Finite-size gap criteria for a qutrit chain with a matrix-product ground state

On an infinite chain with the states |0⟩, |1⟩, |2⟩, Ω has amplitudes ⋯A(s₁)A(s₂)⋯, where
A(0) = [[0,3,0], [0,0,2], [0,0,0]]
A(1) = [[1,0,0], [0,−1,0], [0,0,3]]
A(2) = [[0,0,0], [2,0,0], [0,−3,0]]
In H = Σhᵢ, each h projects 3 adjacent sites on the kernel of their density matrix in Ω. Bound the bulk gap Δ.

All bounds are rounded outwards (lower ones down, upper ones up). The percentage width comes from the printed bounds.

The entries of A(s₁)A(s₂)A(s₃) give the 3-site states that occur in Ω:
(1,1): −6|012⟩ + 6|021⟩ + 6|102⟩ + |111⟩
(1,2): −18|002⟩ + 3|011⟩ + 18|020⟩ − 3|101⟩ + 3|110⟩
(1,3): 18|001⟩ − 6|010⟩ + 6|100⟩
(2,1): −12|022⟩ + 2|112⟩ − 2|121⟩ + 12|202⟩ + 2|211⟩
(2,2): −18|012⟩ + 6|021⟩ + 6|102⟩ − |111⟩ − 6|120⟩ − 6|201⟩ + 6|210⟩
(2,3): 18|011⟩ − 12|020⟩ − 6|101⟩ + 2|110⟩ + 12|200⟩
(3,1): −18|122⟩ + 6|212⟩ − 6|221⟩
(3,2): −27|112⟩ + 9|121⟩ + 18|202⟩ − 3|211⟩ − 18|220⟩
(3,3): 27|111⟩ − 18|120⟩ − 18|201⟩ + 6|210⟩
They span 9 of 27 dimensions. Products of length 2 span all 3×3 matrices and 3 sites have exactly 9 zero-energy states. So on any longer stretch those differ only by their end indices, and Ω is the infinite chain's only one. The range of h is the orthogonal complement, spanned by these vectors:
|000⟩
|222⟩
|010⟩ + |100⟩; |001⟩ + 2|010⟩ − |100⟩
|002⟩ + |020⟩ + |200⟩; |011⟩ + |101⟩ − |200⟩; |002⟩ + |011⟩ + |020⟩ − 2|101⟩ − 3|110⟩ − |200⟩; |002⟩ − 3|101⟩ + 3|110⟩ − 2|200⟩
|021⟩ − |102⟩; |120⟩ − |201⟩; |012⟩ + |102⟩ + |201⟩ + 3|210⟩; 10|012⟩ + 6|021⟩ + 6|102⟩ − 12|111⟩ − 9|120⟩ − 10|201⟩ − 3|210⟩
|022⟩ + |202⟩ + |220⟩; |112⟩ + |121⟩ − |220⟩; |022⟩ + |112⟩ − 2|121⟩ + |202⟩ − 3|211⟩ − |220⟩; 2|022⟩ + |112⟩ − 2|121⟩ + |202⟩ + 3|211⟩ − 2|220⟩
|212⟩ + |221⟩; |122⟩ + 2|212⟩ − |221⟩

H² is H plus anticommutators, and only those of overlapping terms can be negative. Projectors obey {h₁,h₂} ≥ −c(h₁ + h₂), where c² is the largest eigenvalue x < 1 of h₁h₂. Its distinct blocks with such an x above 0:
On the 4 states connected to |0001⟩ h₁ and h₂ have ranks 3 and 3; (121x − 16)(x − 1)² = 0; x = 16/121
On the 10 states connected to |0002⟩ h₁ and h₂ have ranks 7 and 7; x = 0.216
On the 16 states connected to |0012⟩ h₁ and h₂ have ranks 10 and 10; x = 0.299
On the 19 states connected to |0022⟩ h₁ and h₂ have ranks 12 and 12; x = 0.477
So c ≤ 0.691, and likewise 0.829 at distance 2: H² ≥ (1 − 2Σc)H has coefficient −2.04 and fails.

Finite-size criteria. Let εₘ be the least nonzero level of m consecutive terms. Here ε₅ ≥ 0.5087, so for weights wⱼ the translates of (Σwⱼhⱼ)² sum to at least ε₅(Σwⱼ)²H/5, by Cauchy–Schwarz. That sum counts the products of terms n apart with weight qₙ = Σwⱼwⱼ₊ₙ. Compared with q₂H², it lacks only products of commuting terms, which are ≥ 0, and h² = h and {h,h′} ≤ h² + h′² bound its excess.
Knabe's flat weights: w = (1, 1, 1, 1, 1), q = (5, 4, 3, 2, 1), so 3H² + 4H ≥ (5²/5)·0.5087H, which is empty unless ε₅ > 4/5.
Gosset and Mozgunov's j(m + 1 − j): w = (5, 8, 9, 8, 5), q = (259, 224, 154, 80, 25), so 154H² + 245H ≥ (35²/5)·0.5087H, which is empty unless ε₅ > 1.

The transfer map E(X) = ΣA(s)XA(s)ᵀ is [[1,9,0], [4,1,4], [0,9,9]] on X₁₁,X₂₂,X₃₃, [[−1,6], [−6,−3]] on X₁₂,X₂₃ (likewise transposed) and 3 on X₁₃ (likewise transposed). From (x − 3)²(x − 13)(x² + 4x + 39)²(x² + 2x − 27) = 0 its top eigenvalue is λ = 13, with left eigenvector L = diag(1, 3, 3) and right R = diag(3, 4, 9). The next in modulus is −6.29, so the correlation length is 1.38.

One site has density matrix [[24,0,0], [0,43,0], [0,0,24]]/91. A single mode Σₓe^(ikx)(Oₓ − ⟨O⟩)Ω is orthogonal to Ω, so Δ is at most its energy f/S, where f and S are the Fourier sums over all x of ⟨O₀†HOₓ⟩ and of the connected Cₓ = ⟨O₀†Oₓ⟩. Cₓ and S come from unrounded values. Leaving out each O that repeats a bound:
O | ⟨O⟩ | C₀, C₁, C₂ | f | k | S | Δ ≤
|0⟩⟨0| | 24/91 | 0.194, −198/8281, −0.00987 | 0.353 − 0.156 cos k − 0.0617 cos 2k | 0 | 984/8281 | 1.14
|0⟩⟨1| | 0 | 43/91, −60/1183, 0.0168 | 0.873 + 0.0470 cos k + 0.137 cos 2k | 2π/3 | 0.529 | 1.48
|0⟩⟨2| | 0 | 24/91, −72/1183, −0.0140 | 0.5003 − 0.2947 cos k − 0.04690 cos 2k | 0 | 48/455 | 1.51
|1⟩⟨0| | 0 | 24/91, −60/1183, 0.0168 | 0.528 − 0.112 cos k + 0.0916 cos 2k | 2π/3 | 0.320 | 1.69
Optimizing a plane wave of one tensor B that replaces the A's on 1, 2, 3, 4 sites (18, 54, 162, 486 parameters, 2 s) gives Δ ≤ 0.675, 0.654, 0.642, 0.638 at k = π.

The lower bounds from each length follow, but no length makes a finite-size criterion positive. A semidefinite program also finds a γ for which H² − γH splits into positive m-term pieces and positive distant products, so Δ ≥ γ.
m | largest matrix | εₘ ≥ | unknowns in the program | γ | seconds
3 | 51 | 0.4866 | 458 | 0.278 | 0.2
4 | 141 | 0.4854 | 4210 | 0.507 | 15
5 | 393 | 0.5087 | – | not run | 0.3

So 0.507 ≤ Δ ≤ 0.638, a width of 21% of the upper bound.

Multiplying A(1) by t and rebuilding h gives these brackets, from γ on 3 terms and B on 3 sites:
t | correlation length | Δ
1/3 | 12.7 | 0 to 0.00948
1/2 | 5.64 | 0 to 0.0524
1 | 1.38 | 0.278 to 0.642
2 | 0.885 | 0.114 to 0.549
3 | 0.905 | 0 to 0.402